Bound states of a network with one attractive vertex and three leads

The wires are AC, BD, BF, DF of length 1; AB, CE of length 2. Half-infinite leads start at A, C and F. A continuous ψ has the energy ∫ψ′² + Σαψ(vertex)², with α = −1 at D; α = 0 at A, B, C, E and F. Count the levels λ = −κ² below the continuum, and bound them.

Bounds on λ and κ are rounded outwards (lower ones down, upper ones up), and for the supersolution κ coth κℓ is rounded down and κ/sinh κℓ up. Percentages and factors come from the printed bounds, and are rounded up.

For given vertex values, named after the vertices, the least energy is approached with ψ linear on the wires and nearly constant on the leads:

3A²/2 + 5B²/2 + 3C²/2 + D² + E²/2 + 2F² − AB − 2AC − 2BD − 2BF − CE − 2DF
= (1/2)(E − C)² + (C − A)² + (1/2)(A − B)² + 2(B − D/2 − F/2)² + (1/2)(D − 3F)² − 3F².

With one negative square, there is exactly one negative level.

Cutting every wire at its midpoint lowers all levels, and forcing ψ = 0 at a vertex's neighbours raises the lowest. Either way, each attractive vertex is left at the centre of a star, whose κ solves one equation.

vertex | cut star | pinned star
D | κ[2 tanh(κ/2)] = 1, κ ≤ 1.044 | unbound: Σ1/ℓ = 2 ≥ 1

So λ₁ ≥ −1.09. No pinned star binds, though the network does.

For given vertex values, the least energy plus κ²∫ψ² is a quadratic form. Its matrix Q has the diagonal α + κ×(leads) + Σκ coth κℓ and the off-diagonals −κ/sinh κℓ. At κ = 0.46, (κ coth κℓ, κ/sinh κℓ) is (1.069, 0.966) for ℓ = 1; (0.633, 0.436) for ℓ = 2. Rounded down and applied to (16, 58, 9, 100, 7, 59), Q gives

A: 2.162×16 − 0.436×58 − 0.966×9 = 0.61
B: 2.771×58 − 0.436×16 − 0.966×(100 + 59) = 0.148
C: 2.162×9 − 0.966×16 − 0.436×7 = 0.95
D: 1.138×100 − 0.966×(58 + 59) = 0.778
E: 0.633×7 − 0.436×9 = 0.507
F: 2.598×59 − 0.966×(58 + 100) = 0.654

Such a positive vector with no negative row (a supersolution) makes Q positive semidefinite, so λ₁ ≥ −0.2116. In general Q has one negative pivot for each level below −κ². Take the pivots from A to F.

At κ = 0.452 they are 2.15, 2.67, 1.70, 0.782, 0.516, 0.0037, and at 0.451 the negative one is F's −0.0022, so −0.20431 ≤ λ₁ ≤ −0.20340.

Against that upper bound, κ² of the deepest cut star overstates the binding energy by at most a factor of 5.4, and the supersolution, with κ set just above the numerical ground state's, overstates it by at most 4.1%.

With R the inverse of the zero-energy form's matrix, changing one α by −1/Rᵥᵥ makes that form singular, and a level passes through zero.

vertex | α | Rᵥᵥ | the count becomes
A | 0 | 5/3 | 2 for α < −3/5
B | 0 | −1/3 | 0 for α ≥ 3
C | 0 | 8/3 | 2 for α < −3/8 ≈ −0.375
D | −1 | −1 | 0 for α ≥ 0
E | 0 | 14/3 | 2 for α < −3/14 ≈ −0.214
F | 0 | −1/3 | 0 for α ≥ 3